Certified correlations of a spin-½ Heisenberg strip with two sites, one triangle and one square per cell

Each cell n ∈ ℤ has spins aₙ and bₙ of length ½ (ħ = 1), and

H = Σₙ [−2 aₙ·bₙ + aₙ·aₙ₊₁ + aₙ·bₙ₊₁ + bₙ·aₙ₊₂].

Bound the mean of O = aₙ·aₙ₊₁, averaged over n, in every ground state, and then other correlations.

Bounds, including those on probabilities, are rounded outwards (lower ones down, upper ones up). Widths and probabilities come from the printed bounds.

The spectrum of O runs from −0.75 to 0.25. A matrix-product state of bond dimension χ = 48 has energy at most U = −1.3066 per cell. A ground state of H is a trial state for H + tΣₙO, so if that operator's energy is at least L(t), then t⟨O⟩ ≥ L(t) − U.

For t = 2, that operator is the sum of the translates of

K = −2.2 a₂·b₂ + 0.2 a₄·b₄ + 1.5 a₂·a₃ + 1.5 a₃·a₄ + a₃·b₄ + 0.3 b₁·a₃ + 0.7 b₂·a₄.

The cluster also holds b₃, which this operator leaves free but the sectors count. The sectors of K begin at −2.044 for total spin ½, −2.044 for 3/2, −2.039 for 5/2 and 0.75 for 7/2. So ⟨O⟩ ≥ (−2.044 + 1.3066)/2 ≥ −0.369.

For t = −2, take

K = −0.25 a₂·b₂ − 0.85 a₃·b₃ − 0.9 a₄·b₄ − 0.4 a₂·a₃ − 0.6 a₃·a₄ + 0.25 a₂·b₃ + 0.75 a₃·b₄ + 0.8 b₁·a₃ + 0.2 b₂·a₄.

The sectors of K begin at −1.266 for total spin ½, −1.135 for 3/2, −0.975 for 5/2 and −0.25 for 7/2. So ⟨O⟩ ≤ (−1.266 + 1.3066)/(−2) ≤ −0.020.

Averaged over translations, any state's density matrix on the consecutive sites a₁, b₁, a₂, b₂, a₃, b₃, a₄, b₄, a₅, b₅ (written a₁…b₅) has equal marginals on its first and last eight spins. Minimizing the energy over all such matrices, at round values of t picked with hindsight from the optimization below, gives:

t | L(t) | ⟨O⟩
−2 | −1.112 | ≤ −0.097
−1 | −1.202 | ≤ −0.104
−0.5 | −1.278 | ≤ −0.057
0.2 | −1.4075 | ≥ −0.505
0.5 | −1.472 | ≥ −0.331
1 | −1.620 | ≥ −0.314

With t optimized for each side, and shown rounded, the interval closes as follows. Each row rests on separate certificates, which are not printed. Widths are fractions of the operator's spectral range.

best cluster tried of each length, by L(0) | L(0) | best t (lower, upper) | ⟨O⟩ | width | time
a₁…a₃ | −1.780 | 3.28, −3.84 | −0.433 to 0.057 | 49% | 0.04 s
a₁…b₃ | −1.780 | 2.97, −3.84 | −0.368 to 0.057 | 43% | 0.05 s
b₁…b₄ | −1.409 | 1.55, −1.69 | −0.327 to −0.057 | 27% | 0.07 s
a₁…b₄ | −1.378 | 1.28, −1.2 | −0.320 to −0.100 | 22% | 0.1 s
b₁…b₅ | −1.370 | 0.769, −1.25 | −0.312 to −0.105 | 21% | 0.2 s
a₁…b₅ | −1.368 | 0.64, −1.34 | −0.312 to −0.109 | 20% | 0.7 s

Without any U, a₁…b₅ allows −0.468 to 0.25; with U = −0.991 (χ = 1), −0.417 to 0.047; with U = −1.086 (χ = 2), −0.393 to 0.011; with U = −1.222 (χ = 4), −0.356 to −0.057; with U = −1.272 (χ = 8), −0.339 to −0.086.

The same method bounds other means. The last two columns, from the density matrix that gives L(0) and from the trial state, are uncertified.

operator | spectral range | proved on a₁…b₅ | width | at L(0) | trial state
aₙ·bₙ | 1 | 0.114 to 0.229 | 12% | 0.181 | 0.193
aₙ·aₙ₊₁ | 1 | −0.312 to −0.109 | 20% | −0.193 | −0.229
aₙ·bₙ₊₁ | 1 | −0.600 to −0.273 | 33% | −0.449 | −0.480
bₙ·aₙ₊₂ | 1 | −0.548 to −0.073 | 48% | −0.363 | −0.212
bₙ·aₙ₊₁ | 1 | −0.130 to 0.124 | 25% | 0.041 | −0.017
bₙ·bₙ₊₁ | 1 | −0.312 to −0.069 | 24% | −0.166 | −0.204
aₙ·aₙ₊₂ | 1 | −0.209 to 0.086 | 30% | −0.105 | −0.032
bₙ·bₙ₊₂ | 1 | −0.235 to 0.086 | 32% | −0.141 | −0.057
aₙ·bₙ₊₂ | 1 | −0.069 to 0.219 | 29% | 0.064 | 0.100

These averages over n have consequences. The spins aₙ and bₙ₊₁ are entangled for at least some n, as −0.273 < −0.25, the limit for separable states, and form a singlet with mean probability 52.3 to 85.0%. The signs of ⟨bₙ·aₙ₊₁⟩, ⟨aₙ·aₙ₊₂⟩, ⟨bₙ·bₙ₊₂⟩ and ⟨aₙ·bₙ₊₂⟩ stay open.